21 free fermions in a floor plan of nine rectangles

A B C ·
· D E F
G H I ·

The lettered columns are 1, 2, 2 and 3 wide, and the rows, from the top, 1, 2 and 1 high. Spinless fermions fill the lowest 21 levels λₙ of the continuum −∇² in their union, which has hard walls. Bound each level and the total energy. Which particle numbers close a shell?

Bounds, including those on the gaps between levels, are rounded outwards (lower ones down, upper ones up). Gaps and percentages come from the printed bounds.

With area 24, the Li–Yau bound on the sum is 2π×21²/24 ≥ 115.4. Cutting the region into rectangles, and freeing each side that isn't entirely wall, lowers every level. A rectangle's levels are π² times the sum of (half-waves/length)² along x and y:

piece | size | hard on | levels/π²
A, G | 1×1 | left, bottom, top | (1/2)² + 1 = 5/4; too high: (3/2)² + 1 = 13/4
BCDEHI | 4×4 | bottom, top | 0 + (1/4)² = 1/16; (1/4)² + (1/4)² = 1/8; 0 + (1/2)² = 1/4; (1/4)² + (1/2)² = 5/16; (1/2)² + (1/4)² = 5/16; (1/2)² + (1/2)² = 1/2; 0 + (3/4)² = 9/16; (1/4)² + (3/4)² = 5/8; (3/4)² + (1/4)² = 5/8; (1/2)² + (3/4)² = 13/16; (3/4)² + (1/2)² = 13/16; 0 + 1 = 1; (1/4)² + 1 = 17/16; 1 + (1/4)² = 17/16; (3/4)² + (3/4)² = 9/8; (1/2)² + 1 = 5/4; 1 + (1/2)² = 5/4; too high: 0 + (5/4)² = 25/16
F | 3×2 | right, bottom, top | (1/6)² + (1/2)² = 5/18; (1/2)² + (1/2)² = 1/2; (5/6)² + (1/2)² = 17/18; (1/6)² + 1 = 37/36; (1/2)² + 1 = 5/4; too high: (7/6)² + (1/2)² = 29/18

Hard partitions raise every level:

piece | size | levels/π²
A, G | 1×1 | too high: 1 + 1 = 2
BCDEHI | 4×4 | (1/4)² + (1/4)² = 1/8; (1/4)² + (1/2)² = 5/16; (1/2)² + (1/4)² = 5/16; (1/2)² + (1/2)² = 1/2; (1/4)² + (3/4)² = 5/8; (3/4)² + (1/4)² = 5/8; (1/2)² + (3/4)² = 13/16; (3/4)² + (1/2)² = 13/16; (1/4)² + 1 = 17/16; 1 + (1/4)² = 17/16; (3/4)² + (3/4)² = 9/8; (1/2)² + 1 = 5/4; 1 + (1/2)² = 5/4; (3/4)² + 1 = 25/16; 1 + (3/4)² = 25/16; (1/4)² + (5/4)² = 13/8; (5/4)² + (1/4)² = 13/8; too high: (1/2)² + (5/4)² = 29/16
F | 3×2 | (1/3)² + (1/2)² = 13/36; (2/3)² + (1/2)² = 25/36; (1/3)² + 1 = 10/9; 1 + (1/2)² = 5/4; (2/3)² + 1 = 13/9; too high: 1 + 1 = 2

Crouzeix–Raviart levels μₙ on triangles of diameter at most h give 1/λₙ ≤ 1/μₙ + (0.1893h)² (Liu). This proves λ₂₅ ≥ 16.7, which lets the Lehmann–Goerisch method turn 24 piecewise polynomial Ritz functions into lower bounds. Level by level, there are four lower bounds and two upper ones:

n | ≥ cut | ≥ enclosing 8×4 box | ≥ Liu | ≥ Lehmann | ≤ Ritz | ≤ partitioned
1 | 0.61 | 0.77 | 1.11 | 1.11710 | 1.11711 | 1.24
2 | 1.23 | 1.23 | 2.41 | 2.43618 | 2.43620 | 3.09
3 | 2.46 | 2.00 | 3.01 | 3.03108 | 3.03109 | 3.09
4 | 2.74 | 2.62 | 3.36 | 3.37252 | 3.37253 | 3.57
5 | 3.08 | 3.08 | 4.66 | 4.70020 | 4.70023 | 4.94
6 | 3.08 | 3.08 | 4.73 | 4.76221 | 4.76223 | 6.17
7 | 4.93 | 3.85 | 6.02 | 6.07136 | 6.07137 | 6.17
8 | 4.93 | 4.47 | 6.39 | 6.43726 | 6.43728 | 6.86
9 | 5.55 | 4.93 | 7.26 | 7.35522 | 7.35527 | 8.02
10 | 6.16 | 5.70 | 7.67 | 7.74782 | 7.74784 | 8.02
11 | 6.16 | 6.16 | 8.50 | 8.58971 | 8.58975 | 10.49
12 | 8.01 | 6.16 | 9.81 | 9.94166 | 9.94176 | 10.49
13 | 8.01 | 6.32 | 10.41 | 10.54959 | 10.54967 | 10.97
14 | 9.32 | 6.93 | 10.49 | 10.60817 | 10.60824 | 11.11
15 | 9.86 | 8.01 | 10.87 | 10.98921 | 10.98932 | 12.34
16 | 10.14 | 8.01 | 10.93 | 11.07373 | 11.07386 | 12.34
17 | 10.48 | 8.17 | 11.55 | 11.69306 | 11.69315 | 12.34
18 | 10.48 | 9.40 | 12.82 | 13.00683 | 13.00711 | 14.26
19 | 11.10 | 10.02 | 13.11 | 13.29232 | 13.29249 | 15.43
20 | 12.33 | 10.02 | 13.74 | 13.95696 | 13.95745 | 15.43
21 | 12.33 | 10.48 | 14.58 | 14.79906 | 14.79993 | 16.04

Below, bracketing sums the cut and partitioned columns, and the finer Liu row and the last row sum theirs. The other rows are separate runs. Rows with a polynomial degree use Lehmann–Goerisch and Ritz, on meshes that are plain or graded towards the re-entrant corners. Liu's totals are compared with the last upper bound.

method | size | total ≥ | total ≤ | gap/upper | time
bracketing | 4 and 4 pieces | 142 | 193 | 26% | –
Liu, h = 0.56 | 500 edges | 149.9 | – | 15% | 0.1 s
Liu, h = 0.14 | 8336 edges | 173.4 | – | 1.2% | 1.6 s
degree 2 | 149 functions | no bound, as Ritz value 24 is 17.53 | 184.0 | – | 20 ms
degree 3 | 355 functions | 172.0 | 176.3 | 2.4% | 50 ms
degree 3, graded | 763 functions | 174.0 | 176.0 | 1.1% | 80 ms
degree 5, graded | 3351 functions | 175.5312 | 175.5339 | 0.0015% | 0.4 s

With λ₂₂ ≥ 15.20900, the lower bounds' mean spacing is 0.671. The widest proved gaps follow eleven particles (at least 1.35, or 2.0 spacings), four particles (at least 1.32, or 2.0 spacings) and one particle (at least 1.31, or 2.0 spacings). Even the narrowest, after 13 particles, is at least 0.058, so all 21 levels are simple.